³²P in the d5/2–s1/2–d3/2 shell model with a contact force

³²P is modelled as seven protons and nine neutrons outside an inert ¹⁶O core, in the finite basis of the orbits 0d5/2, 1s1/2 and 0d3/2 at ε = 0, 0.9 and 5.1 MeV. They interact only through the contact force −C b³ δ(r₁ − r₂), for oscillator orbitals of length b, with C = 40 MeV for pairs of isospin 0 and 50 MeV for isospin 1. Bound the ground-state energy E, the lowest of 20,564 levels.

Bounds are rounded outwards (lower ones down, upper ones up). Gaps come from the printed numbers, and each set of other percentages is rounded to sum to 100%, counting any unlisted rest.

Diagonal elements of the interaction V, in MeV:
d5/2–d5/2, J = 0…5: −2.50, −1.09, −0.57, −0.61, −0.24, −0.95
d5/2–s1/2, J = 2, 3: −0.32, −0.79 (T = 0) and −0.60, 0 (T = 1)
d5/2–d3/2, J = 1…4: −2.40, −0.95, −0.50, −0.95 (T = 0) and 0, −0.29, 0, −0.95 (T = 1)
s1/2–s1/2, J = 0, 1: −2.03, −1.63
s1/2–d3/2, J = 1, 2: −0.79, −0.48 (T = 0) and 0, −0.40 (T = 1)
d3/2–d3/2, J = 0…3: −1.67, −0.80, −0.33, −0.80
Between J = 0 pairs in d5/2, s1/2, d3/2, V ≈ [−2.50, −0.86, −2.04; −0.86, −2.03, −0.70; −2.04, −0.70, −1.67].

Average over all determinants of protons (d5/2)⁶ (s1/2)¹, neutrons (d5/2)⁶ (s1/2)² (d3/2)¹. Pair counts times means of the unrounded V, isospin 0 then 1, are 21·(−0.857) + 45·(−0.500) for d5/2–d5/2, 9·(−0.595) + 27·(−0.248) for d5/2–s1/2, 3·(−1.000) + 9·(−0.417) for d5/2–d3/2, 1.5·(−1.627) + 1.5·(−2.034) for s1/2–s1/2 and 0.5·(−0.595) + 2.5·(−0.248) for s1/2–d3/2. With Σε = 7.8, this centroid gives E ≤ −57.91.

H is the sum over 120 pairs of V + (ε₁ + ε₂)/15, whose lowest eigenvalues, with their (J, T), are at least −4.411 (0, 1), −3.473 (1, 0), −1.632 (2, 1), −1.428 (0, 1), −1.381 (3, 0) and −1.176 (2, 0). So E ≥ 120·(−4.411) ≥ −529.32. By Yang's bound one pair state holds at most 16·10/(2·24) = 10/3 pairs, so filling the multiplets gives E ≥ 10·(−4.411) + 10·(−3.473) + 50·(−1.632) + 10·(−1.428) + (70/3)·(−1.381) + (50/3)·(−1.176) ≥ −226.55.

Minimizing ⟨H⟩ over two-body density matrices that obey necessary conditions gives a lower bound. Coupled to good angular momentum, the matrix has 63 entries, with ⟨T²⟩ ≥ 2. D, Q and G require ⟨O†O⟩ ≥ 0 for O = aa, a†a† and a†a, and T1 and T2 require ⟨O†O + OO†⟩ ≥ 0 for a†a†a† and a†a†a, in blocks labelled by the rank and isospin of O. Where a row's optimum clearly violates a block not yet imposed, one is named. The last row gives up isospin averaging, to fix exactly Z = 7 valence protons.
conditions | blocks, largest size | E ≥ | gap | violated eigenvalue | time
D | 10, 5 | −529.27 | 18605% | G(1, 0): −10 | 30 ms
DQ | 20, 5 | −153.32 | 3686% | G(1, 0): −2.9 | 40 ms
DG | 22, 8 | −67.57 | 283% | Q(0, 1): −0.10 | 60 ms
DQG | 32, 8 | −66.45 | 239% | T2(3/2, 1/2): −0.12 | 80 ms
+T1 | 45, 22 | −66.15 | 227% | T2(3/2, 1/2): −0.058 | 0.2 s
+T2 | 60, 66 | −65.10 | 185% | – | 1 s
+sharp Z | 64, 130 | −63.42 | 119% | – | 17 s
From above, Hartree–Fock (0.3 s) gives −58.56 and diagonalization (20,564 states, 4 s) gives −60.43. So −63.42 ≤ E ≤ −60.43 MeV, with the lower bound from the +sharp Z row, whose own certificate isn't printed. Gaps to that upper bound are shares of 2.52 MeV, the trial state's gain below the centroid.

In the trial state, the DQG certificate's squares make up its gap of 6.02 MeV (G 85%, Q 14%, D 1%). Of its 12 G blocks, these matter most. Listed, from unrounded values, are the lowest eigenvalue at the DQ optimum, the MeV lost if the block is dropped, its squares' value in the trial state, and the main transitions in its leading square.
block | eigenvalue | loss | value | transitions
(1, 0) | −2.93 | 9.0 | 1.57 | 50% d5/2→d5/2, 38% d3/2→d5/2, 9% s1/2→s1/2
(3, 0) | −2.93 | 2.1 | 1.48 | 40% d5/2→d5/2, 37% d3/2→d5/2, 21% d3/2→d3/2
(2, 0) | −2.11 | 1.8 | 0.67 | 52% d3/2→s1/2, 18% s1/2→d5/2, 11% d5/2→s1/2
(1, 1) | −0.65 | 1.5 | 1.05 | 57% d3/2→d5/2, 21% d5/2→d5/2, 12% s1/2→s1/2
(4, 0) | −2.11 | 0.34 | 0.23 | 89% d3/2→d5/2, 11% d5/2→d3/2
(2, 1) | −0.46 | 0.037 | 0.12 | 36% d3/2→d5/2, 28% d3/2→s1/2, 19% s1/2→d5/2

The orbits' occupations (uncertified), and the number of pairs in the fullest J = 0 isotriplet, with I the total spin:
optimum | d5/2 | s1/2 | d3/2 | pairs | ⟨I²⟩
DQ | 8.92 | 2.99 | 4.09 | 28.80 | −254.3
DQG | 10.95 | 3.57 | 1.48 | 3.41 | 0.0
+T1 | 10.84 | 3.61 | 1.55 | 3.32 | 0.01
+T2 | 11.06 | 3.69 | 1.26 | 3.23 | 0.6
Hartree–Fock | 11.12 | 3.83 | 1.05 | 2.74 | 11.7
diagonalization | 10.71 | 3.90 | 1.38 | 2.91 | 12.0

The lowest level of each of these spins, with the same H, has these two lower bounds and upper bound:
I | DQG | +T2, proton number fixed exactly | E ≤
0 | −66.45 | −63.42 | −58.90
1 | −66.29 | −63.24 | −60.18
2 | −65.97 | −62.87 | −60.38
3 | −65.47 | −62.27 | −60.43
4 | −64.76 | −61.35 | −59.71
5 | −63.83 | −60.11 | −56.65
6 | −62.65 | −58.56 | −55.33
These figures can't order I = 0, 1, 2 or 4 against I = 3. Above the I = 3 level, I = 5 lies at 0.32 to 5.62 and I = 6 lies at 1.87 to 6.94 MeV.